The monomer–dimer gas on a two-dimensional net with coordination 3 and 4

The infinite net has sites A to E in each cell (r₁,r₂). The bonds are A–B, A–C(1,0), A–D(0,−1), B–C, B–D, B–E(0,−1), C–D(−1,0), C–E, D–E and their translates, where a bare letter means cell 0. Dimers cover bonds, no two sharing a site, with activity z = 1. Bound the pressure p = lim (ln Z)/N per site.

Bounds are rounded outwards (lower ones down, upper ones up). Gaps and percentages come from the printed numbers.

By Heilmann–Lieb the matching polynomial's roots are real, with squares x ≤ 4(4 − 1) = 12. So p is the mean of g(x) = ½ ln(1 + x), whose derivatives alternate in sign. By Godsil, ⟨xᵏ⟩ counts closed walks of length 2k on the tree of self-avoiding paths.

From A or E, the paths of 1, 2, … steps number 3, 9, 24, 56, 146, and the closed walks of 2, 4, … steps 3, 3² + 3×3 = 18, 3³ + 2×3×9 + 3×3² + 24 = 132, then 1058 and 8908.
From B or D, the paths of 1, 2, … steps number 4, 10, 26, 64, 158, and the closed walks of 2, 4, … steps 4, 4² + 2×2 + 2×3 = 26, 4³ + 2×4×10 + 2×2² + 2×3² + 26 = 196, then 1588 and 13430.
From C, the paths of 1, 2, … steps number 4, 10, 26, 66, 158, and the closed walks of 2, 4, … steps 4, 4² + 2×2 + 2×3 = 26, 4³ + 2×4×10 + 2×2² + 2×3² + 26 = 196, then 1590 and 13472.
With three rings of 4 bonds per cell, the mean first departs from that on the tree of all non-reversing paths at k = 4: 6906/5 − 8×3/5 = 6882/5.

For k = 0, 1, …, the moments mₖ = ⟨xᵏ⟩ begin 1, 18/5, 114/5, 852/5, 6882/5, 58148/5, 101196, 4495376/5. The means of (12 − x)xᵏ begin 42/5, 102/5, 516/5, 3342/5, 24436/5, 191796/5.

A Gauss, Radau or Lobatto rule replaces the spectrum by a few weighted nodes with the same moments up to order K, fixing none, one or both ends of x's range as nodes. The others are the roots of a polynomial that is orthogonal under the weight which vanishes at those ends. The rule integrates a Hermite interpolant of g, whose remainder has one sign, so rules with a node at 0 give lower bounds and the others upper bounds.
K = 1: Lobatto gives (7/10) g(0) + (3/10) g(12), so p ≥ 0.384.
   Gauss gives g(18/5), so p ≤ 0.764.
K = 2: Radau gives (41/95) g(0) + (54/95) g(19/3), so p ≥ 0.566.
   Radau gives (294/335) g(17/7) + (41/335) g(12) ≈ 0.541 + 0.157, so p ≤ 0.698.
K = 3: Lobatto gives (313/860) g(0) + 0.5810 g(86/17) + (13/236) g(12) ≈ 0 + 0.5233 + 0.0706, so p ≥ 0.593.
   Gauss, from the roots of 41x² − 368x + 390, gives 0.6362 g(1.228) + 0.3638 g(7.748) ≈ 0.255 + 0.395, so p ≤ 0.650.
K = 4: Radau, from the roots of 65x² − 743x + 1629, gives (727/2715) g(0) + 0.4722 g(2.958) + 0.2600 g(8.473) ≈ 0 + 0.325 + 0.292, so p ≥ 0.617.
   Radau, from the roots of 313x² − 2437x + 2073, gives 0.5718 g(0.9720) + 0.40385 g(6.8140) + 0.02437 g(12) ≈ 0.1941 + 0.4151 + 0.0313, so p ≤ 0.641.
K = 5: Lobatto, from the roots of 6219x² − 64000x + 120001, gives 0.2390 g(0) + 0.4479 g(2.466) + 0.3021 g(7.825) + 0.01095 g(12) ≈ 0 + 0.278 + 0.329 + 0.014, so p ≥ 0.621.
   Gauss, from the roots of 6543x³ − 91886x² + 317411x − 162606, gives 0.4546 g(0.6180) + 0.3504 g(4.511) + 0.1950 g(8.914) ≈ 0.1094 + 0.2990 + 0.2237, so p ≤ 0.633.
K = 6: Radau, from the roots of 81303x³ − 1343271x² + 6247434x − 7070435, gives 0.1912 g(0) + 0.38046 g(1.6720) + 0.27537 g(5.6596) + 0.152926 g(9.19023) ≈ 0 + 0.18696 + 0.26106 + 0.17750, so p ≥ 0.6255.
   Radau, from the roots of 860523x³ − 11114373x² + 34190594x − 14959333, gives 0.4178 g(0.5228) + 0.3446 g(3.929) + 0.2328 g(8.464) + 0.004798 g(12) ≈ 0.0879 + 0.2748 + 0.2616 + 0.0062, so p ≤ 0.6305.

Gaps are relative to the last row's midpoint, p ≈ 0.628, and some odd K are skipped.
K | p ≥ | p ≤ | gap/p
6 | 0.6255 | 0.6305 | 0.80%
7 | 0.6263 | 0.6287 | 0.38%
8 | 0.6272 | 0.6284 | 0.19%
10 | 0.62759 | 0.62786 | 0.043%
12 | 0.627682 | 0.627747 | 0.010%
14 | 0.627703 | 0.627720 | 0.0027%
16 | 0.6277089 | 0.6277132 | 0.00068%
These rules and 16 exact moments took 0.7 s. The Mayer series begins 9/5 − 57/10 + 142/5 − 3441/20 ≈ −147.6, with growing terms. At K = 8, knowing only x ≤ 24 gives p ≤ 0.6286, and having no ceiling p ≤ 0.6287, which multiply the gap by 1.2 and 1.3.

The covered share of the sites is ρ = ⟨zx/(1 + zx)⟩. Its derivatives in x alternate too, and the rules without the top node are Padé approximants. These are the first few.
ρ ≤ 18z/(5 + 18z) ≤ 0.7827
ρ ≥ 54z/(15 + 95z) ≥ 0.4909
ρ ≤ (738z + 1950z²)/(205 + 1840z + 1950z²) ≤ 0.6729
ρ ≥ (1170z + 5964z²)/(325 + 3715z + 8145z²) ≥ 0.5854
ρ ≤ (117774z + 908046z² + 813030z³)/(32715 + 459430z + 1587055z² + 813030z³) ≤ 0.6358
K = 16 gives 0.619627 ≤ ρ ≤ 0.619670. The Bethe approximation, which ignores rings, gives p ≈ 0.6265, and that lies 0.19% of p below the lower bound.